Casimir inequalities for the spin-½ Heisenberg isosceles triangular tube

Each cell n ∈ ℤ has spins aₙ, bₙ and cₙ of length ½ (ħ = 1), and

H = Σₙ [4 (aₙ·aₙ₊₁ + bₙ·bₙ₊₁ + cₙ·cₙ₊₁) + 2 (aₙ·bₙ + bₙ·cₙ) + aₙ·cₙ].

Bound the ground-state energy per cell, e, in exact rationals by adding angular momenta.

Bounds and percentage ranges are rounded outwards (lower ends down, upper ends up). The gap and percentages come from the printed bounds.

Averaged over n, let x = ⟨aₙ·aₙ₊₁ + cₙ·cₙ₊₁⟩/2, y = ⟨bₙ·bₙ₊₁⟩, z = ⟨aₙ·bₙ + bₙ·cₙ⟩/2 and u = ⟨aₙ·cₙ⟩, so that e = 8x + 4y + 4z + u. A block here is two groups of spins, with one coupling inside each and one between them. The pairs in a group of total length A add up to [A(A + 1) − Σs(s + 1)]/2, and groups of lengths A ≥ B have a scalar product in [−B(A + 1), AB]. A block's lowest level, averaged over its images under the lattice's symmetries, is a linear inequality on the means, and a linear program combines these.

Single bonds give x ≥ −3/4, y ≥ −3/4, z ≥ −3/4 and u ≥ −3/4, so e ≥ −6 − 3 − 3 − 3/4 = −51/4 = −12.75.

Blocks of three spins:
- a₂·(a₁ + a₃) ≥ −½×(1 + 1), so x ≥ −1/2 (the last optimum had −3/4).
- b₂·(b₁ + b₃) ≥ −½×(1 + 1), so y ≥ −1/2 (was −3/4).
- b₁·(a₁ + c₁) ≥ −½×(1 + 1), so z ≥ −1/2 (was −3/4).
- (a₁ + b₁ + c₁)² ≥ 3/4 (spin ½ or more) puts its three pairs' sum at or above (3/4 − 3×3/4)/2, so 2z + u ≥ −3/4 (was −9/4).
Then e = 8x + 4y + 2z + (2z + u) ≥ −4 − 2 − 1 − 3/4 = −31/4 = −7.75. An optimal point is x = −1/2, y = −1/2, z = −1/2, u = 1/4.

Blocks of four spins:
- a₂·(a₁ + b₂ + a₃) ≥ −½×(3/2 + 1), so 2x + z ≥ −5/4 (was −3/2).
Then e = 4x + 2(2x + z) + 4y + (2z + u) ≥ −2 − 5/2 − 2 − 3/4 = −29/4 = −7.25. An optimal point is x = −1/2, y = −1/2, z = −1/4, u = −1/4. Such blocks of five or six gain nothing in x, y, z and u alone.

Bring in the uncoupled p = ⟨aₙ·bₙ₊₁ + bₙ·aₙ₊₁ + bₙ·cₙ₊₁ + cₙ·bₙ₊₁⟩/4 and q = ⟨bₙ·bₙ₊₂⟩, which must cancel in the end:
- With b₁ + a₂ + c₂ + b₃ of length 0, 1 or 2, 4 b₂·(b₁ + a₂ + c₂ + b₃) + b₁·a₂ + b₁·c₂ + b₁·b₃ + a₂·c₂ + a₂·b₃ + c₂·b₃ is at least 0 − 3/2 = −3/2, −4 − 1/2 = −9/2 or −6 + 3/2 = −9/2, so 8y + 8z + u + 4p + q ≥ −9/2.
- With a₁ + c₁ of length 0 or 1, −2 b₂·(a₁ + c₁) + a₁·c₁ is at least 0 − 3/4 = −3/4 or −1 + 1/4 = −3/4, so u − 4p ≥ −3/4.
- b₁·b₃ ≤ ½×½, so q ≤ 1/4.
Then e = 8x + (1/2)(8y + 8z + u + 4p + q) + (1/2)(u − 4p) − (1/2)q ≥ −4 − 9/4 − 3/8 − 1/8 = −27/4 = −6.75. An optimal point is x = −1/2, y = −1/2, z = −1/8, u = −1/4, p = 1/8, q = 1/4.

All two-group blocks of up to six among seven consecutive spins (ordered a₁, b₁, c₁, a₂, …), with 10 unknowns, stay at −27/4. The uncoupled p and q were picked with hindsight, by trying subsets of the means in this program's certificate.

From above, take products of blocks in which two groups at full length are coupled to their least total spin. The projection theorem gives the moments, and a bond between blocks has their product. Periods of 1, 2 and 3 cells were searched.
- Single spins, repeated every two cells: point a₁, c₁, b₂ up and b₁, a₂, c₂ down. Then x = −1/4, y = −1/4, z = −1/4 and u = 1/4, so e ≤ −15/4 = −3.75.
- Pairs, repeated every two cells: couple a₁ with a₂ to a singlet, so that ⟨a₁·a₂⟩ = −3/4; likewise b₁ with b₂; likewise c₁ with c₂. Then x = (−2×3/4 + 2×0)/4 = −3/8, y = (−3/4 + 0)/2 = −3/8, z = 0 and u = 0, so e ≤ −9/2 = −4.5.
- Up to four spins: nothing lower was found.

Numerically, weighted clusters of 13 spins certify e ≥ −6.251 (2 s for the best cluster tried), and a matrix-product state of bond dimension 32 certifies e ≤ −5.823 (2 s). The gap between the rational bounds −27/4 and −9/2 is 2.25, about 39% of |e| ≈ 5.823. By the numerical bounds, the rational lower bound's own error is 22 to 42% of that gap.

The matrix-product state has x = −0.422, y = −0.398, z = −0.231, u = 0.069, p = 0.162 and q = 0.180 (uncertified). Its excess over −27/4, which includes its own error, is the sum of each inequality's slack times its multiplier:

inequality | slack | multiplier | product
x ≥ −1/2 | 0.078 | 8 | 0.624
8y + 8z + u + 4p + q ≥ −9/2 | 0.365 | 1/2 | 0.183
u − 4p ≥ −3/4 | 0.171 | 1/2 | 0.086
q ≤ 1/4 | 0.070 | 1/2 | 0.035

These products, from the rounded means, add up to 0.928.

With coupling J on the u bonds, e = 8x + 4y + 4z + Ju. Keep to coupled pairs. Other blocks then matter too:
- a₂·(a₁ + c₂ + a₃) ≥ −½×(3/2 + 1), so 2x + u ≥ −5/4.

J | optimal x, y, z, u | e ≥
0 to 6 | −1/2, −1/2, −1/4, −1/4 | −7 − (1/4)J
6 to 16 | −1/4, −1/2, 0, −3/4 | −4 − (3/4)J